A particle in a convex quadrilateral

The vertices are A(0, 0), B(2, 0), C(4, 1) and D(1, 1). Bound the lowest eigenvalue λ of the continuum −∇² with hard walls.

Bounds are rounded outwards (lower ones down, upper ones up), and mean energies are rounded up. Gaps and errors come from the printed bounds.

Each side has a linear function d that vanishes on it, and a point's distance from it is d/|∇d|.

side | function | length | value at (3/2, 1/2) | length/distance
AB | d₁ = y | 2 | 1/2 | 4
BC | d₂ = 2y + 2 − x | √5 | 3/2 | 10/3
CD | d₃ = 1 − y | 3 | 1/2 | 6
DA | d₄ = x − y | √2 | 1 | 2

The area is S = 2.5, the perimeter P = 8.6503, and the last column adds up to Q = 15.333. As d₁ + d₃ = 1, the inradius is R ≤ 1/(1 + 1) ≤ 0.5000. With j = 2.4048255… the first zero of J₀, the classical inequalities for convex regions give:

name | inequality | bound
Hersch | λ ≥ (π/2R)² | 9.869
Makai | λ ≥ (πP/4S)² | 7.385
Faber–Krahn | λ ≥ πj²/S | 7.267
Pólya–Szegő | λ ≤ j²Q/2S | 17.74
Pólya | λ ≤ (πP/2S)² | 29.55

Next, |∇ψ|² = (1/10)(∂xψ + 3∂yψ)² + (1/10)(3∂xψ − ∂yψ)². The longest chords in these directions are (1/3)×(1, 3) (between D and (2/3, 0)) and (3/5)×(3, −1) (between D and (14/5, 2/5)). On a chord t×v, the squared derivative along v costs at least π²/t², so λ ≥ π²(9/10 + 5/18) ≥ 11.62.

Barta's bound is the infimum of −∇²φ/φ for a positive φ. With φ = d₁ d₃ that ratio is

2/(d₁d₃).

Exact Bernstein coefficients on 87 triangles show it to be at least 7.98. At (1.8, 0.5), where d = (0.5, 1.2, 0.5, 1.3), it is 8.000. This bound is below Hersch's.

Crouzeix–Raviart elements prove λ₂ ≥ 19.5, so Temple's bound is mean − variance/(19.5 − mean). The trial states are d₁d₂d₃d₄ times a polynomial. The mean energy and variance below belong to the polynomial that is best for Temple, and Rayleigh's upper bound has its own.

degree | terms | mean | variance | Temple | Rayleigh | gap/Rayleigh | time
0 | 1 | 16.38 | 245 | no bound | 16.38 | – | 7 ms
1 | 3 | 14.27 | 102 | no bound | 14.24 | – | 8 ms
2 | 6 | 13.921 | 72.0 | 1.01 | 13.49 | 93% | 10 ms
4 | 15 | 13.02 | 36.28 | 7.42 | 12.77 | 42% | 20 ms
6 | 28 | 13.22 | 24.4 | 9.33 | 12.65 | 26% | 30 ms
8 | 45 | 13.57 | 20.2 | 10.16 | 12.623 | 20% | 50 ms

Lehmann–Goerisch with 676 quintic finite-element functions gives 12.60869 ≤ λ ≤ 12.60872. Measured from the latter, Temple's error at degree 8 is about 170 times Rayleigh's. At B, with 153.4°, ψ grows as r^1.17, but these polynomials as r².